Delsarte–Yudin and Cohn–Woo three-point bounds for 21 particles on the sphere S³ with the logarithmic repulsion −ln r

N = 21 classical particles lie on the unit sphere in ℝ⁴, and r is the chord between two. The energy E sums −ln r over all 210 pairs, and E₀ is its minimum.

Bounds are rounded outwards (lower ones down, upper ones up). The percentages that pairs and triples leave or close come from the printed bounds.

With t = x·y = 1 − r²/2, a pair has f(t) = −½ ln(2 − 2t). The zonal polynomials of S³ are P₁ = t, P₂ = (4t² − 1)/3, P₃ = 2t³ − t, P₄ = (16t⁴ − 12t² + 1)/5, P₅ = (16t⁵ − 16t³ + 3t)/3, P₆ = (64t⁶ − 80t⁴ + 24t² − 1)/7, … By the addition theorem, each structure factor S_k = 1 + (2/21) Σ_pairs P_k(t) is a sum of squares. For h = Σ c_k P_k,
E = 220.5 c₀ − 10.5 h(1) + Σ_pairs (f − h) + 10.5 Σ_(k≥1) c_k S_k,
so E₀ ≥ 220.5 c₀ − 10.5 h(1) if h ≤ f and c₁, c₂, … ≥ 0.

Where should h touch f? The uniform moments are ⟨t^j⟩ = 0, 1/4, 0, 1/8, 0, 5/64, … If S₁ to S_m vanished, a particle's 20 partners would have Σ t^j = 21⟨t^j⟩ − 1 = −1, 17/4, −1, 13/8, −1, 41/64, … up to j = m. Rule m, the Gauss or Radau quadrature for these sums, puts w partners at each root t of a polynomial. As f's derivatives are nonnegative, its Hermite interpolant there is an h ≤ f. Each has c_k ≥ 0, and proves E₀ ≥ 10.5 Σ w f. The last column is the rule's own 1 + Σ w P_(m+1)(t), which no real configuration can make negative. All entries are calculated from the unrounded t and w.
m | polynomial | t (w) | f(t) | lower bound | S_(m+1)
1 | 20t + 1 | −1/20 (20) | −0.3710 | −78.0 | −5.6
2 | (t + 1)(76t − 13) | −1 (3.78), 0.171 (16.22) | −0.6931, −0.2528 | −70.54 | −5.4
3 | 64t² + 12t − 13 | −0.554 (9.05), 0.367 (10.95) | −0.5670, −0.1183 | −67.476 | −1.8
4 | (t + 1)(78t² − 2t − 13) | −1 (1.1), −0.396 (9.63), 0.421 (9.27) | −0.6931, −0.5132, −0.07311 | −66.9971 | −0.36
5 | 14t³ + 12t² − 3t − 2 | −0.921 (1.61), −0.363 (9.33), 0.427 (9.06) | −0.6731, −0.5014, −0.06796 | −66.9664 | 3.9
At m = 6, the rule has a root outside (−1, 1). Rule 5 has S₇ = 1.7, S₈ = −1.0, S₉ = 0.90, S₁₀ = 1.0, S₁₁ = 1.2. Imposing S_k ≥ 0 up to k = 20 gives −66.9617.

For an explicit h of degree 5, round the nodes to −0.9, −0.9, −0.4, −0.4, 0.4, 0.4 (doubled where h is tangent). Calculated unrounded and shown to 6 decimals, f's divided differences are
order 0: −0.667501, −0.667501, −0.51481, −0.51481, −0.091161, −0.091161
order 1: 0.263158, 0.305382, 0.357143, 0.529561, 0.833333
order 2: 0.084448, 0.103522, 0.215523, 0.379715
order 3: 0.03815, 0.086154, 0.20524
order 4: 0.036926, 0.091605
order 5: 0.04206
h = −0.667501 + 0.263158(t + 0.9) + 0.084448(t + 0.9)² + 0.03815(t + 0.9)²(t + 0.4) + 0.036926(t + 0.9)²(t + 0.4)² + 0.04206(t + 0.9)²(t + 0.4)²(t − 0.4)
= −0.34729 + 0.497799t + 0.256192t² + 0.191781t³ + 0.129459t⁴ + 0.04206t⁵
= −0.26706 + 0.606834 P₁ + 0.264965 P₂ + 0.116921 P₃ + 0.040456 P₄ + 0.007886 P₅.
Here f − h = (t + 0.9)²(t + 0.4)²(t − 0.4)² f⁽⁶⁾(ξ)/720 ≥ 0, h(1) = 0.770002 and E₀ ≥ −66.972.

Could real particles follow rule 5? Call its shells A, B, C. The polynomials ℓ_a = Σ ℓ_ak P_k that are 1 on shell a and 0 on the others are 0.1261 − 0.0854 P₁ + 0.9957 P₂, 0.3255 − 1.1199 P₁ − 1.6995 P₂, 0.5484 + 1.2053 P₁ + 0.7038 P₂. Sums of their products would be uniform averages, so a pair in shell c, at t, would carry 21 Σ ℓ_ak ℓ_bk P_k(t)/n_k − ℓ_a(1)δ_bc − ℓ_b(1)δ_ac triangles with the other sides a and b, where n_k = 1, 4, 9 counts harmonics. The table uses the unrounded t and ℓ, and takes each triangle on one of its sides.
ab on c | Gram determinant | count
AA on A | −3.112 | 0.073
AB on A | −1.446 | −0.26
AC on A | −0.155 | 0.798
BB on A | −0.355 | 1.54
BC on A | 0.122 | 8.05
CC on A | −0.55 | 0.212
BB on B | 0.509 | 3.76
BC on B | 0.667 | 4.303
CC on B | 0.371 | 3.366
CC on C | 0.608 | 4.555
The count is negative for AB on A. The count is positive, although a negative determinant forbids the triangle, for AA on A, AC on A, BB on A and CC on A.

For three distinct particles x, y, z let u = x·y, v = x·z, p = y·z − uv and q = (1 − u²)(1 − v²). The zonal polynomials of the azimuths about x become Q₀ = 1, Q₁ = p, Q₂ = (3p² − q)/2, Q₃ = (5p³ − 3pq)/2, Q₄ = (35p⁴ − 30p²q + 3q²)/8, Q₅ = (63p⁵ − 70p³q + 15pq²)/8, … Averaged over triples, M_k[i, j] = 19⟨u^i v^j Q_k⟩ + ⟨u^(i+j) (1 − u²)^k⟩ is positive semidefinite, by the same addition theorem, and the Gram determinant requires q ≥ p². A semidefinite program adds this up to total degree D, and interval arithmetic verifies its bound.
D | moments | nearest shells t (w) with w > 0.06, uncertified | lower bound | seconds
10 | 66 | …, −0.93 (0.4), −0.44 (7.5), −0.16 (2.6), 0.43 (8.8), 0.58 (0.1) | −66.9516 | 0.8
12 | 101 | …, −0.47 (5), −0.3 (4.4), 0.05 (0.5), 0.39 (4.4), 0.46 (4.5) | −66.9398 | 1.3
14 | 146 | …, −0.48 (4.4), −0.33 (4.8), 0.04 (0.8), 0.37 (3.8), 0.47 (5.1) | −66.9347 | 5.6
16 | 203 | …, −0.44 (6.7), −0.26 (2.6), 0.1 (0.6), 0.37 (4.2), 0.47 (4.7) | −66.9316 | 17

The best of 1000 numerical descents has, numerically, 4 kinds of site (8 + 6 + 6 + 1), with t from −0.999 to 0.519. Its verified energy gives −66.9316 ≤ E₀ ≤ −66.9019. Random positions average −52.50, so the correlation energy (the amount that the upper bound saves) is 14.40. Pairs alone leave 0.42% of the correlation energy. Triples close 16.9% of that at D = 10, 36.6% at D = 12, 45.2% at D = 14 and 50.3% at D = 16, leaving 0.21%.

At D = 12 the gain over pairs (uncertified) falls to 5% without M₁, 48% without M₂, 60% without M₃ and 95% without M₄. It stays above 95% without any one of q ≥ p², M₀ and M₅. These tests don't cover the other constraints. At D = 16, S₁ to S₉ are 0, 0.00013, 0, 0.0030, 0.057, 4.2, 0.36, 0.55, 0.043 in the relaxed optimum (where 0 means under 10⁻⁴) and 0, 2.4×10⁻⁷, 0.0018, 0.0018, 0.22, 4.0, 0.31, 0.74, 0.17 in the trial. On the trial, the certificate's slack comes from penalized triangles (38%), M₄ (20%), M₂ (14%), M₁ (12%), M₀ (8%) and smaller terms (8%). No pair's slack can exceed the gap, so interval bounds on it show that a ground state has every r ≥ 0.38.